Density-matrix bounds for CSO as C–S–O bends, (6e, 5o)

The model geometry is linear, with these bond lengths in Å: C–S 1.54; S–O 1.48. From there the angle C–S–O is set to θ = 120°, 135°, 150°, 165° and 180°. At each point H is the Coulomb Hamiltonian of 6 electrons in the 5 natural orbitals of a ¹A′ CASSCF/cc-pVDZ solution, with 12 inner orbitals (10 a′, 2 a″) kept full. This finite model is defined by its integrals in double precision, and its lower bounds say nothing about the continuum.

Orbitals at 165° (Cs labels; main atomic weights):
1 (a′): on C; C 2s 60%, C 2p 23%
2 (a″): mixed π; S 3p 43%, C 2p 41%
3 (a′): mixed; S 3p 35%, C 2p 31%, C 2s 13%
4 (a′): in-plane π*(C–S); C 2p 61%, S 3p 22%
5 (a″): π*(C–S); C 2p 58%, S 3p 33%

E(θ) is H's lowest singlet eigenvalue, in millihartree (mEh) from −510.015 hartree. The correlation energy will mean its depth below the restricted Hartree–Fock solution of H that is reached from Φ, the closed-shell determinant of these orbitals with most weight in that state. How do the lower bounds hold up along this path, and do MP2 or coupled cluster fall below them?

Energy bounds are rounded outwards (lower ones down, upper ones up), and MP2, CCSD and CCSD(T) energies towards E. The bounds' gaps, and the percentages that follow, come from the printed numbers.

⟨H⟩ is linear in the one- and two-electron density matrices (the moments), so its minimum under conditions that every state obeys is a lower bound, here certified in interval arithmetic. The minimizing moments are called the optimum. With annihilators a, occupations n = a†a and their total N, ⟨B†B⟩ ≥ 0 for any linear combination B of monomials aa (D), a†a† (Q) or a†a (G). For aaa (T1) or a†aa (T2), the three-electron terms cancel in ⟨B†B + BB†⟩ ≥ 0. The moments are spin-invariant, and obey the sum rules ⟨X(N − 6)⟩ = ⟨XS_z⟩ = 0 for X = 1 or a†a.

Full CI gives the trial state Ψ (¹A′), which is numerically exact, so the gaps below are the lower bounds' own slack.
θ | natural occupations | weight of Φ | correlation energy | E ≤
120° | 1.97 1.94 1.92 0.09 0.08 | 0.92 | 60.8 | −73.895
135° | 1.98 1.93 1.92 0.09 0.09 | 0.92 | 70.2 | −81.445
150° | 1.98 1.93 1.91 0.10 0.08 | 0.91 | 77.2 | −83.469
165° | 1.98 1.93 1.91 0.09 0.08 | 0.91 | 79.5 | −80.346
180° | 1.97 1.93 1.93 0.08 0.08 | 0.92 | 77.1 | −75.994

Lower bounds, with each gap as a share of the correlation energy:
θ | DQ | DQG | DQG+T1 | DQG+T1+T2
120° | −178.1 (171%) | −77.42 (5.8%) | −75.571 (2.8%) | −74.050 (0.25%)
135° | −240.9 (227%) | −86.51 (7.2%) | −84.31 (4.1%) | −82.055 (0.87%)
150° | −260.1 (229%) | −88.80 (6.9%) | −86.48 (3.9%) | −84.242 (1.0%)
165° | −263.0 (230%) | −85.37 (6.3%) | −83.23 (3.6%) | −81.149 (1.0%)
180° | −251.8 (228%) | −80.00 (5.2%) | −78.58 (3.4%) | −76.877 (1.1%)
mean seconds | 0.02 | 0.04 | 0.06 | 0.2

Next is the DQG optimum, uncertified. An eigenvalue is the least value of a condition's mean square over B with coefficients of norm 1 (– if above −10⁻⁵).
θ | DQG gap | largest difference from Ψ's occupations | T1 eigenvalue | T2 eigenvalue | gap closed by T1
120° | 3.525 | 0.011 | −0.0082 | −0.014 | 52%
135° | 5.065 | 0.019 | −0.011 | −0.018 | 43%
150° | 5.331 | 0.020 | −0.011 | −0.017 | 44%
165° | 5.024 | 0.018 | −0.010 | −0.016 | 43%
180° | 4.006 | 0.013 | −0.0070 | −0.012 | 35%

At 120°, Ψ has the leading weights |22200⟩ 0.918, |22020⟩ 0.030, |20202⟩ 0.023 (digits are occupations of that point's natural orbitals, in order). The DQG optimum violates T2, for example on orbitals 1 [mixed], 2 [on C], 3 [mixed π], 4 [π*(C–S)] and 5 [on C]. Take B₁ = a†₄↓a₂↑a₁↑, B₂ = a†₂↓a₅↑a₃↑ and B₃ = a†₃↓a₅↑a₂↑, with {B₁†, B₂} = 0 (braces are anticommutators).
rounded mean of | Ψ | DQG
{B₁†, B₁} = n₁↑n₂↑(1−n₄↓) + (1−n₁↑)(1−n₂↑)n₄↓ = n₄↓ + n₁↑n₂↑ − n₁↑n₄↓ − n₂↑n₄↓ | 0.924 | 0.925
{B₂†, B₂} = (1−n₂↓)n₃↑n₅↑ + n₂↓(1−n₃↑)(1−n₅↑) | 0.059 | 0.059
{B₃†, B₃} = n₂↑(1−n₃↓)n₅↑ + (1−n₂↑)n₃↓(1−n₅↑) | 0.010 | 0.005
{B₁†, B₃} = −[n₂↑ + (1−n₂↑)]a†₁↑a†₃↓a₅↑a₄↓ = −a†₁↑a†₃↓a₅↑a₄↓ | −0.069 | −0.071
{B₂†, B₃} = −[n₅↑ + (1−n₅↑)]a†₃↑a†₃↓a₂↓a₂↑ = −a†₃↑a†₃↓a₂↓a₂↑ | −0.011 | −0.016
For B = B₁ + 2B₂ + 9B₃, the last column gives ⟨B†B + BB†⟩ = 0.925 + 4×0.059 + 81×0.005 − 18×0.071 − 36×0.016 = −0.288, against 0.332 in Ψ. Alone, this 3×3 block, the better of two tried, gives E ≥ −77.28, closing 4.0% of the gap.

At 150°, where the DQG gap is largest in mEh, Ψ has the leading weights |22200⟩ 0.912, |21111⟩ 0.027, |22020⟩ 0.025. The DQG optimum violates T2, for example on orbitals 2 [mixed π], 3 [mixed], 4 [in-plane π*(C–S)] and 5 [π*(C–S)]. Take B₁ = a†₂↓a₅↑a₃↑ and B₂ = a†₅↓a₅↑a₄↑.
rounded mean of | Ψ | DQG
{B₁†, B₁} = (1−n₂↓)n₃↑n₅↑ + n₂↓(1−n₃↑)(1−n₅↑) = n₂↓ − n₂↓n₃↑ − n₂↓n₅↑ + n₃↑n₅↑ | 0.0454 | 0.0529
{B₂†, B₂} = n₄↑n₅↑(1−n₅↓) + (1−n₄↑)(1−n₅↑)n₅↓ | 0.0083 | 0.0034
{B₁†, B₂} = [n₅↑ + (1−n₅↑)]a†₃↑a†₅↓a₄↑a₂↓ = a†₃↑a†₅↓a₄↑a₂↓ | 0.0175 | 0.0202
In the last column the cross term's size exceeds the Cauchy–Schwarz limit √(0.0529×0.0034) = 0.0134. For B = B₁ − 2B₂, ⟨B†B + BB†⟩ = 0.0529 + 4×0.0034 − 4×0.0202 = −0.0143, against 0.0086 in Ψ. Alone, this 2×2 block gives E ≥ −88.49, closing 5.8% of the gap.

That optimum also violates T1, for example on orbitals 1 [on C], 2 [mixed π], 3 [mixed] and 5 [π*(C–S)]. Take B₁ = a₅↑a₃↓a₁↑ and B₂ = a₅↑a₂↓a₂↑.
rounded mean of | Ψ | DQG
{B₁†, B₁} = n₁↑n₃↓n₅↑ + (1−n₁↑)(1−n₃↓)(1−n₅↑) = 1 − n₁↑ − n₃↓ − n₅↑ + n₁↑n₃↓ + n₁↑n₅↑ + n₃↓n₅↑ | 0.0263 | 0.0283
{B₂†, B₂} = n₂↑n₂↓n₅↑ + (1−n₂↑)(1−n₂↓)(1−n₅↑) | 0.0059 | −0.0004
{B₁†, B₂} = [n₅↑ + (1−n₅↑)]a†₁↑a†₃↓a₂↓a₂↑ = a†₁↑a†₃↓a₂↓a₂↑ | −0.0038 | −0.0067
The last column's −0.0004 for B₂ is already impossible, and the cross term makes it worse. For B = B₁ + 3B₂, ⟨B†B + BB†⟩ = 0.0283 − 9×0.0004 − 6×0.0067 = −0.0155, against 0.0566 in Ψ. Alone, this 2×2 block gives E ≥ −88.76, closing 0.8% of the gap.

At 165°, Ψ has the leading weights |22200⟩ 0.914, |21111⟩ 0.026, |22020⟩ 0.026. The DQG optimum violates T2, for example on orbitals 2 [mixed π], 3 [mixed], 4 [in-plane π*(C–S)] and 5 [π*(C–S)]. Take B₁ = a†₂↓a₅↑a₃↑ and B₂ = a†₅↓a₅↑a₄↑.
rounded mean of | Ψ | DQG
{B₁†, B₁} = (1−n₂↓)n₃↑n₅↑ + n₂↓(1−n₃↑)(1−n₅↑) = n₂↓ − n₂↓n₃↑ − n₂↓n₅↑ + n₃↑n₅↑ | 0.0450 | 0.0529
{B₂†, B₂} = n₄↑n₅↑(1−n₅↓) + (1−n₄↑)(1−n₅↑)n₅↓ | 0.0078 | 0.0026
{B₁†, B₂} = [n₅↑ + (1−n₅↑)]a†₃↑a†₅↓a₄↑a₂↓ = a†₃↑a†₅↓a₄↑a₂↓ | 0.0173 | 0.0195
In the last column the cross term's size exceeds the Cauchy–Schwarz limit √(0.0529×0.0026) = 0.0117. For B = B₁ − 2B₂, ⟨B†B + BB†⟩ = 0.0529 + 4×0.0026 − 4×0.0195 = −0.0147, against 0.0070 in Ψ. Alone, this 2×2 block gives E ≥ −85.04, closing 6.6% of the gap.

That optimum also violates T1, for example on orbitals 1 [on C], 3 [mixed] and 4 [in-plane π*(C–S)]. Take B₁ = a₃↑a₁↓a₁↑, B₂ = a₄↓a₄↑a₃↑ and B₃ = a₄↑a₃↑a₁↓.
rounded mean of | Ψ | DQG
{B₁†, B₁} = n₁↑n₁↓n₃↑ + (1−n₁↑)(1−n₁↓)(1−n₃↑) = 1 − n₁↑ − n₁↓ − n₃↑ + n₁↑n₁↓ + n₁↑n₃↑ + n₁↓n₃↑ | 0.9468 | 0.9439
{B₂†, B₂} = n₃↑n₄↑n₄↓ + (1−n₃↑)(1−n₄↑)(1−n₄↓) | 0.0070 | 0.0047
{B₃†, B₃} = n₁↓n₃↑n₄↑ + (1−n₁↓)(1−n₃↑)(1−n₄↑) | 0.0035 | 0.0026
{B₁†, B₂} = [n₃↑ + (1−n₃↑)]a†₁↑a†₁↓a₄↓a₄↑ = a†₁↑a†₁↓a₄↓a₄↑ | −0.0617 | −0.0708
{B₁†, B₃} = [n₁↓n₃↑ − (1−n₁↓)(1−n₃↑)]a†₁↑a₄↑ = −(1 − n₁↓ − n₃↑)a†₁↑a₄↑ | −0.0009 | −0.0008
{B₂†, B₃} = [n₃↑n₄↑ − (1−n₃↑)(1−n₄↑)]a†₄↓a₁↓ = −(1 − n₃↑ − n₄↑)a†₄↓a₁↓ | 0.0002 | 0.0032
For B = B₁ + 9B₂ − 6B₃, the last column gives ⟨B†B + BB†⟩ = 0.9439 + 81×0.0047 + 36×0.0026 − 18×0.0708 + 12×0.0008 − 108×0.0032 = −0.1922, against 0.5184 in Ψ. Alone, this 3×3 block gives E ≥ −85.34, closing 0.6% of the gap.

MP2, CCSD (iterated from the CISD amplitudes) and CCSD(T) are floating-point values for the same H, on the restricted Hartree–Fock solution that Φ relaxes to.
θ | HOMO–LUMO gap (hartree) | MP2 | CCSD | CCSD(T)
120° | 0.51 | −49.9 | −71.8 | −73.10
135° | 0.50 | −60.6 | −78.0 | −80.58
150° | 0.51 | −64.7 | −80.1 | −82.61
165° | 0.53 | −63.7 | −77.4 | −79.45
180° | 0.57 | −61.3 | −73.0 | −75.08
All the values shown lie above the upper bounds, and so above E.

One point's lower bound and another's upper bound enclose E(180°) − E(150°), which the trial energies put at 7.475.
conditions | at least | at most | width over that
DQG | −80.00 − (−83.469) = 3.469 | −75.994 − (−88.80) = 12.806 | 125%
DQG+T1 | −78.58 − (−83.469) = 4.889 | −75.994 − (−86.48) = 10.486 | 75%
DQG+T1+T2 | −76.877 − (−83.469) = 6.592 | −75.994 − (−84.242) = 8.248 | 22%
DQG+T1+T2 proves that 150° is the lowest of these points in this orbital space, whereas DQG+T1 cannot rule out 135°.